Entropy of a five-state model with exclusions on the square lattice

Each site of the infinite square lattice is in one of the states a, b, c, d, e. Nearest neighbours must form one of the pairs aa, ab, ac, ad, bb, bc, be, in either order. All allowed configurations have weight 1. Bound κ = lim Z^(1/N), where Z sums these weights on a rectangle of N sites with free boundaries. The entropy per site is ln κ.

Bounds are rounded outwards (lower ones down, upper ones up), and the gaps between them come from the printed numbers.

Let λₙ and μₙ be the growth factors of Z per row on an open strip and on a cylinder, with rows of n sites. Building Z column by column instead uses a matrix S that is symmetric, because the weights are mirror symmetric. Rayleigh's principle for S, with half of a strip as trial vector, gives κ^(n−m) ≥ λₙ/λₘ for odd m < n, and tr Sⁿ gives κⁿ ≤ μₙ for even n (Calkin–Wilf).

Each growth factor is the top eigenvalue of a transfer matrix T. Rows equivalent under spatial symmetry or exchanging a with b and d with e form one class, as do those joined by a slash, which continue alike. Entry (i, j) sums the weights of all rows of class j that can follow one of class i. Rows that are forbidden, or that nothing can follow, are left out.

Strip of 1, on a, c, d: T = [2 1 1; 2 0 0; 1 0 0], so λ₁ = 3.
Strip of 2, on aa/ab, ac, ad: T = [4 4 2; 4 2 1; 2 1 1] has the characteristic factor x³ − 7x² − 7x + 4, so λ₂ ≈ 7.8289. Closing it changes nothing, so μ₂ = λ₂.
Strip of 3, on aaa/aba, aab, aac/abc, aad, abe, aca, acb, ada, cac, cad, dad: T = [4 4 8 2 2 2 2 1 2 2 1; 4 4 8 2 2 2 2 1 2 2 0; 4 4 4 1 1 2 2 1 0 0 0; 2 2 2 1 0 1 1 1 0 0 0; 2 2 2 0 1 1 1 1 0 0 0; 4 4 8 2 2 0 0 0 2 2 1; 4 4 8 2 2 0 0 0 2 2 0; 2 2 4 2 2 0 0 0 1 2 1; 4 4 0 0 0 2 2 1 0 0 0; 2 2 0 0 0 1 1 1 0 0 0; 2 0 0 0 0 1 0 1 0 0 0] maps (45, 45, 33, 17, 17, 37, 37, 21, 25, 13, 7) to (944, 937, 695, 358, 358, 775, 768, 438, 529, 275, 148), so 768/37 ≤ λ₃ ≤ 529/25. Numerically, λ₃ ≈ 20.956.
Cylinder of 3, on aaa/aab, aac/abc, aad: T = [8 12 3; 8 8 2; 4 4 2] has the characteristic factor x³ − 18x² − 20x + 32, so μ₃ ≈ 18.966.
Cylinder of 4, on aaaa/abab, aaab, aaac/abac, aaad, aabb, aabc, abad, acac, acad, acbc, adad: T = [4 8 16 4 4 16 4 4 4 4 2; 4 8 16 4 4 16 4 4 4 4 1; 4 8 12 3 4 12 3 2 2 2 1; 2 4 6 3 2 6 2 1 2 1 1; 4 8 16 4 4 16 4 4 4 4 0; 4 8 12 3 4 12 3 2 2 2 0; 2 4 6 2 2 6 3 1 2 1 1; 4 8 8 2 4 8 2 2 2 2 1; 2 4 4 2 2 4 2 1 2 1 1; 4 8 8 2 4 8 2 2 2 2 0; 2 2 4 2 0 0 2 1 2 0 1] maps (40, 40, 32, 17, 40, 32, 17, 26, 14, 26, 8) to (2080, 2072, 1650, 877, 2064, 1642, 877, 1360, 732, 1352, 418), so 1642/32 ≤ μ₄ ≤ 1360/26. Numerically, μ₄ ≈ 51.658.

Each eigenvalue lies between a Rayleigh quotient and the largest ratio (Tv)ᵢ/vᵢ of a positive vector (Collatz–Wielandt), and what follows uses those enclosures unrounded, or the exact values. The table takes the best m, and gives the least gap so far in ln κ over the entropy, Δ ≈ 0.985 per site. The times at n = 3 and 5 include finding μₙ.
n | m | κ ≥ | κ ≤ | gap/Δ | time
2 | 1 | 2.6096 | 2.7981 | 7.1% | <0.01 s
3 | 1 | 2.6429 | – | 5.8% | 0.01 s
4 | 3 | 2.6770 | 2.6810 | 0.15% | 0.02 s
5 | 3 | 2.6772 | – | 0.14% | 0.07 s
6 | 5 | 2.67748 | 2.67766 | 0.0068% | 0.5 s
7 | 5 | 2.67748 | – | 0.0068% | 0.6 s
8 | 7 | 2.677490 | 2.677501 | 0.00042% | 15 s

Parity matters here: λ₅/λ₄ = 2.6775048 exceeds κ and μ₃^(1/3) = 2.667 is below κ. The trial vector may also weight the states a, b, c, d, e along each side of the strip: (5, 5, 4, 2, 2) lifts √(λ₃/λ₁) from 2.64299 to 2.67735, and (5, 5, 4, 2, 2) lifts √(λ₅/λ₃) from 2.677279 to 2.677489.

Altogether 0.9848797 ≤ ln κ ≤ 0.9848839. With activities exp(∓0.005) for state c, μ₈ gives κ ≤ 2.675369 and κ ≤ 2.679641. By convexity, with κ ≥ 2.677490, its share ρ of the sites obeys 0.1584 ≤ ρ ≤ 0.1607.